A particle in a floor plan of twelve rectangles

· A B C D
E F G H I
J K L · ·

The columns are 1, 1, 3, 1 and 1 wide, and the rows, from the top, 2, 3 and 4 high. Bound the lowest eigenvalue λ of the continuum −∇² in the lettered region, with ψ = 0 on its walls. How is the kinetic energy shared between the directions?

Bounds, including the ranges in percent, are rounded outwards (lower ones down, upper ones up). Gaps and those ranges come from the printed bounds.

Enlarging the region lowers λ, so the enclosing 7×9 box gives λ ≥ π²(1/49 + 1/81) ≥ 0.3232. Rounding it into a disc of the same area 53 also lowers it (Faber–Krahn), so λ ≥ 2.4048²π/53 ≥ 0.3427. Along a wall-to-wall chord of length ℓ, the kinetic energy is at least π²/ℓ² per unit probability. Summed over the axis-parallel chords through a point, 1/ℓ² is 1/81 + 1/49 = 130/3969 in F and G; 1/81 + 1/36 = 13/324 in A and B; 1/49 + 1/49 = 2/49 in E; 1/81 + 1/25 = 106/2025 in K and L; 1/49 + 1/25 = 74/1225 in H, I and J; 1/36 + 1/25 = 61/900 in C and D. So λ ≥ 130π²/3969 ≥ 0.3232.

The inscribed 5×7 rectangle EFGJKL gives λ ≤ 74π²/1225 ≤ 0.5963. A better trial state mixes the normalized ground states of two rectangles, each extended by zero: u₁ on EFGJKL (5×7, level 0.5963) and u₂ on ABCDFGHI (6×5, level 0.6690). Where they overlap, (∫uᵢuⱼ, ∫∇uᵢ·∇uⱼ) is (0.232, −0.0292) for u₁u₂. These are rounded to the safe side, and ψ = 5u₁ + 4u₂ has ∫ψ² ≥ 50.28 and ∫|∇ψ|² ≤ 24.4435, so λ ≤ 0.4862.

Hersch's method gives each shared edge its own number p, and adds p∫ψ² over that edge to the energy on one side and −p∫ψ² on the other, which changes nothing in total. Each rectangle then separates into intervals with these Robin coefficients at their ends (∞ at walls), and λ is at least the lowest rectangle's level. The table gives each interval's two coefficients and its ground state, with rounded constants and coordinates measured within the rectangle, and adds up the exact levels, each rounded down.

rectangle | x ends: ground state | y ends: ground state | level ≥
A | (∞, −0.66): sin(0.976x) | (−0.81, ∞): sinh(0.726(2−y)) | 0.953 − 0.527 = 0.426
B | (0.66, 0.31): cos(0.495x − 0.93) | (−0.38, ∞): sin(0.414(2−y)) | 0.245 + 0.171 = 0.416
C | (−0.31, 0.94): sin(0.528(1−x) + 0.51) | (−0.4, ∞): sin(0.380(2−y)) | 0.278 + 0.144 = 0.422
D | (−0.94, ∞): sin(0.422(1−x)) | (−0.31, ∞): sin(0.514(2−y)) | 0.177 + 0.264 = 0.441
E | (∞, −0.98): sin(0.244x) | (0.16, ∞): sin(0.609(3−y)) | 0.059 + 0.371 = 0.430
F | (0.98, −0.35): sin(0.486x + 0.46) | (0.1, 0.81): sin(0.435(3−y) + 0.49) | 0.236 + 0.189 = 0.425
G | (0.35, 0.54): cos(0.487x − 0.62) | (0.26, 0.38): cos(0.426y − 0.55) | 0.236 + 0.181 = 0.417
H | (−0.54, 1.01): sinh(0.255(1−x) + 0.26) | (∞, 0.4): sin(0.697y) | −0.066 + 0.486 = 0.420
I | (−1.01, ∞): sinh(0.173(1−x)) | (∞, 0.31): sin(0.668y) | −0.031 + 0.446 = 0.415
J | (∞, −0.87): sin(0.616x) | (∞, −0.16): sin(0.251y) | 0.380 + 0.062 = 0.442
K | (0.87, −0.26): sin(0.564x + 0.57) | (∞, −0.1): sin(0.316y) | 0.317 + 0.099 = 0.416
L | (0.26, ∞): sin(0.650(3−x)) | (∞, −0.26): sinh(0.0869y) | 0.422 − 0.008 = 0.414

Hence λ ≥ 0.414, set by L. Subdividing tightens this. Each row below uses the optimal p on its grid for the lower bound, and Rayleigh–Ritz with piecewise biquadratic functions for the upper one. Graded parts grow as 1:3:5:… from both ends.

parts per side | numbers p | functions | lower | upper | gap/upper | time
1 | 16 | 33 | 0.418 | 0.453 | 7.7% | 7 ms
2 equal | 80 | 161 | 0.431 | 0.449 | 4.0% | 20 ms
4 equal | 352 | 705 | 0.4388 | 0.4473 | 1.9% | 40 ms
8 equal | 1472 | 2945 | 0.4429 | 0.4467 | 0.85% | 0.1 s
8 graded | 1472 | 2945 | 0.4443 | 0.4464 | 0.47% | 0.1 s
16 graded | 6016 | 12033 | 0.44570 | 0.44626 | 0.13% | 0.6 s

The certificate's 0.414 closes 69% of the gap between Faber–Krahn's 0.3427 and the upper bound 0.44626.

Let T be the ground state's kinetic energy along the x axis. Multiplying that term by t is the same as dividing lengths along the axis by √t, and the new level is at most 0.44626 + (t − 1)T.

t | lower | upper | hence
0.25 | 0.21811 | 0.21841 | T ≤ 0.305
0.64 | 0.34141 | 0.34208 | T ≤ 0.292
0.81 | 0.39134 | 0.39215 | T ≤ 0.290
1.21 | 0.5031 | 0.5043 | T ≥ 0.270
1.44 | 0.5647 | 0.5660 | T ≥ 0.269
4 | 1.1875 | 1.1897 | T ≥ 0.247

With 0.44570 ≤ λ ≤ 0.44626, T is 60% to 66% of λ along x (the best trial state has 62.8%).